Is there a gap in a four-state chain with the moves 02 ↔ 20 and 12 ↔ 30?

Each site of an infinite chain has the states |0⟩, |1⟩, |2⟩, |3⟩, and H = Σhᵢ, where hᵢ acts on 2 consecutive sites as P₁ + 2P₂ + 2P₃, with orthogonal projectors on
P₁: 2|02⟩ − |20⟩
P₂: |12⟩ − 2|30⟩
P₃: the span of |11⟩, |32⟩
Bound Δ, the infimum of the positive spectrum over all finite defects and domain walls between zero-energy states.

All bounds are rounded outwards (lower ones down, upper ones up). The percentage width comes from the printed bounds.

The moves conserve the counts N(1) − N(2) and N(1) + N(3). Up to period 3, the repeating patterns on which no term acts are 0, 2, 3, 01, 13, 001, 031 and 133.

Upper bounds. H maps a finite defect in such patterns only to other shapes and positions of it, and any positive level among these is at least Δ (z is the Bloch phase per step, tried at ±1). A search of hundreds of defects for low levels gave these examples:
- …000 2 000… only hops, in steps of 1. On it 5H = 5 − 2z − 2z⁻¹. At z = 1 this is 1/5.
- …333 02 333…, …333 20 333… and …333 122 333… form a closed class, which stays in place. On it 5H = [[12,−2,−4], [−2,11,0], [−4,0,2]]. Here the lowest level is (15 − √193)/10 ≤ 0.1108.
- …333 002 333…, …333 020 333…, …333 200 333…, …333 1202 333…, …333 1220 333… and …333 1022 333… form a closed class, which stays in place. On it 5H = [[12,−2,0,−4,0,0], [−2,13,−2,0,−4,0], [0,−2,11,0,0,0], [−4,0,0,7,−2,−2], [0,−4,0,−2,3,0], [0,0,0,−2,0,4]]. Here the lowest level is at most 0.08356.
- …333 2 000… reaches more than 1000 shapes. Keeping 3, 10, 40, 200, 1000 of them, always adding the narrowest neighbour (widths up to 3, 5, 10, 21, 46), and minimizing ⟨H²⟩/⟨H⟩, which ignores zero modes, gives Δ ≤ 0.824, 0.164, 0.07463, 0.074190, 0.074190.

On 3 sites, h₁+h₂ splits the strings on which it acts into connected classes:
002 020 200 (and 1 more with this spectrum): [[4,−2,0], [−2,5,−2], [0,−2,1]]/5, eigenvalues 0, 3/5, 7/5
011 (and 11 more with this spectrum): 2
012 030 (and 4 more with this spectrum): [[2,−4], [−4,8]]/5, eigenvalues 0, 2
021 201 (and 1 more with this spectrum): [[4,−2], [−2,1]]/5, eigenvalues 0, 1
102 120 300: [[4,−2,0], [−2,3,−4], [0,−4,8]]/5, characteristic polynomial x(25x² − 75x + 48), eigenvalues 0, (15 − √33)/10, (15 + √33)/10
111: 4
112 130: [[12,−4], [−4,8]]/5, characteristic polynomial 5x² − 20x + 16, eigenvalues (10 − 2√5)/5, (10 + 2√5)/5
122 302 320: [[2,−4,0], [−4,12,−2], [0,−2,11]]/5, characteristic polynomial (x − 2)(25x² − 75x + 8), eigenvalues (15 − √193)/10, 2, (15 + √193)/10

Lower bounds. Let εₘ be the least nonzero level of m consecutive terms with open ends. Terms more than 1 apart commute, so their products are ≥ 0, and ‖h‖ ≤ 2. Squaring the block and adding its translates, as Knabe did, then gives Δ ≥ (mεₘ − 2)/(m − 1), which no length below makes positive. More flexibly, a semidefinite program makes Σᵢⱼhᵢhⱼ/(m − |i − j|) − γΣhᵢ/m + Y⊗1 − 1⊗Y ≥ 0 on the block, where Y acts on the excited states of m − 1 terms, within each class of strings that they connect. Over all translates Y cancels and only distant products are missing, so H² ≥ γH and Δ ≥ γ.
m | largest matrix | εₘ ≥ | in the class of | unknowns in Y | γ | seconds
2 | 3 | 0.1107 | 122 | 4 | fails (≈ −0.10) | 0.03
3 | 6 | 0.0835 | 1022 | 38 | 0.0703 | 0.4
4 | 10 | 0.0770 | 10022 | 255 | 0.07398 | 2
5 | 20 | 0.0750 | 100022 | 1503 | 0.074171 | 11

What mattered at m = 5. Each version of that inequality is limited by a worst block state (uncertified), whose products at distance 0, 1, … add up to about the best γ, in units of its energy. With Y = 0 it has 30, 63, 6, 1, <1% of its energy on successive terms, whereas Y forces equal shares.
version | % of its energy in the leading parts of h | products by distance | γ
Y = 0 | P₁: 70, P₂: 22, P₃: 8 | 1.299, −1.562, 0.049, 0.002, 0.0001 | none
no products beyond distance 1 | P₁: 71, P₂: 22, P₃: 7 | 1.2874, −1.2764 | 0.0110
full | P₁: 74, P₂: 19, P₃: 7 | 1.2631, −1.2253, 0.0355, 0.0008, ≈0 | 0.074171

So 0.074171 ≤ Δ ≤ 0.074190, a width of 0.026% of the upper bound.